The best order of 6 unequal line charges on a ring

6 classical particles move on a circle of radius 1: 1 of kind A (charge q = 1), 1 of kind B (charge q = 2), 2 of kind C (charge q = 4), 1 of kind D (charge q = 6) and 1 of kind E (charge q = 9). A pair at chord distance r adds −qq′ ln r. Find the order in the ground state, and enclose its energy E₀.

Bounds, including the cost of other orders, are rounded outwards (lower ones down, upper ones up), and the closest rival's energy down and its slack up. Percentages come from the printed bounds.

Clusters first. Each pair is best off diametrically opposite, which gives AB 1 × (−1.3863), AC 2 × (−2.7726), AD 1 × (−4.1589), AE 1 × (−6.2383), BC 2 × (−5.5452), BD 1 × (−8.3178), BE 1 × (−12.4766), CC 1 × (−11.0904), CD 2 × (−16.6355), CE 2 × (−24.9533), DE 1 × (−37.4299). So E₀ ≥ −180.92. The sum of a triple's three such pair energies has the minimum (certified as below) ABC −8.163 (×2), ABD −11.994 (×1), ABE −17.882 (×1), ACC −14.266 (×1), ACD −20.618 (×2), ACE −30.378 (×2), ADE −43.220 (×1), BCC −17.995 (×1), BCD −25.202 (×2), BCE −36.441 (×2), BDE −49.707 (×1), CCD −35.436 (×1), CCE −49.763 (×1), CDE −64.091 (×2). Each pair lies in 4 triples, and dividing the total by 4 gives E₀ ≥ −152.52. The 15 clusters of 4, divided by 6, give −133.20. The 6 clusters of 5, divided by 4, give −118.88.

In a fixed cyclic order a pair's angle θ stays between 0 and 2π, and with r = 2 sin(θ/2) its energy has a second derivative of at least (1/4)qq′. Under shifts δ with Σqδ = 0, the pairs' Taylor terms ½ × (1/4)qq′(δ − δ′)² add up to (13/4)Σqδ², as Σq = 26. So trial angles with net torques G (per radian) bound their whole order by E ≥ E_trial − Σ (1/13)G²/q. Take ACDCBE at 0, 39.5, 109.4, 179, 225.2, 296.7 degrees. For each later particle, a row gives the distance, the pair energy and the torque on that particle, each calculated from the angles.
A₁ | 0.6758, 1.5672345, 5.5705 | 1.6323, −2.9398491, 2.1241 | 1.9999, −2.7724364, 0.0175 | 1.8464, −1.2264977, −0.4163 | 1.0495, −0.4344642, −7.3004
C₂ | 1.1457, −3.2648558, 17.1696 | 1.8764, −10.069533, 2.9514 | 1.9975, −5.5352763, −0.1991 | 1.563, −16.0787969, −14.3692
D₃ | 1.1414, −3.1747045, 17.2657 | 1.6942, −6.3268384, 3.7638 | 1.9959, −37.3203004, −1.7224
C₄ | 0.7847, 1.9398931, 9.3779 | 1.7116, −19.3481028, 10.8797
B₅ | 1.1685, −2.8029654, 12.5018
particle | G | slack
A₁ | 0.0046 | 1.6×10⁻⁶
C₂ | 0.0178 | 6.1×10⁻⁶
D₃ | −0.0134 | 2.3×10⁻⁶
C₄ | −0.023 | 1.0×10⁻⁵
B₅ | 0.0245 | 2.3×10⁻⁵
E₆ | −0.0105 | 9.4×10⁻⁷
The rows' pair energies sum to −5.8060129 − 34.948462 − 46.8218433 − 17.4082097 − 2.8029654. The minimum for ACDCBE is therefore in [−107.787538, −107.787493].

trial for ACDCBE | lower | upper | gap/(Σ_pairs qq′)
equal spacing | −111.6 | −105.0 | 2.5%
equilibrium rounded to 5° | −107.817 | −107.739 | 0.030%
equilibrium rounded to 1° | −107.795 | −107.782 | 0.0050%
equilibrium rounded to 0.1° | −107.787538 | −107.787493 | 1.7×10⁻⁵%
Here Σ_pairs qq′ = 261. Measured from the final upper bound, the cluster bounds leave 28%, 17%, 9.7% and 4.2%.

The closest rival, ACCDBE, taken at 0, 39.2, 97.3, 166.9, 224.5, 296.8, has the torques 0.0025, −0.0203, 0.0045, −0.031, −0.0142, 0.0585, so it can't go below its energy less its slack, −107.78616 − 0.00006 = −107.78622. Certifying all 30 orders (up to rotation and reflection) at their equilibria, in interval arithmetic, took 0.04 s. The table has the lowest 14 and the highest two.
rank | order | spacings, each to the nearest degree | E, at least
1 | ACDCBE | 40, 70, 70, 46, 71, 63 | −107.787510
2 | ACCDBE | 39, 58, 70, 58, 72, 63 | −107.78620
3 | ADCCBE | 51, 70, 58, 46, 71, 65 | −107.7478
4 | ACEBCD | 39, 86, 72, 46, 69, 48 | −107.7267
5 | ACDBCE | 39, 70, 56, 46, 86, 63 | −107.7259
6 | ACCEBD | 38, 58, 86, 72, 57, 48 | −107.7154
7 | ABDCCE | 27, 56, 70, 59, 86, 62 | −107.7134
8 | ACBDCE | 39, 45, 56, 71, 87, 63 | −107.7002
9 | ACBECD | 38, 46, 71, 87, 71, 48 | −107.6988
10 | ABECCD | 27, 71, 86, 59, 69, 48 | −107.6959
11 | ACDBEC | 37, 69, 58, 72, 86, 38 | −107.679
12 | ADBCCE | 50, 56, 45, 58, 86, 65 | −107.678
13 | ACECBD | 39, 86, 86, 46, 56, 48 | −107.663
14 | ABCDCE | 27, 45, 69, 71, 87, 62 | −107.659
29 | ABCDEC | 25, 44, 70, 99, 86, 36 | −107.333
30 | ABCEDC | 25, 44, 86, 99, 70, 36 | −107.331
The first equilibrium's energy is at most −107.787509. So −107.787510 ≤ E₀ ≤ −107.787509, and the ground state is ACDCBE. Any inequivalent order costs at least 0.0013 more, about 0.00050% of Σ_pairs qq′.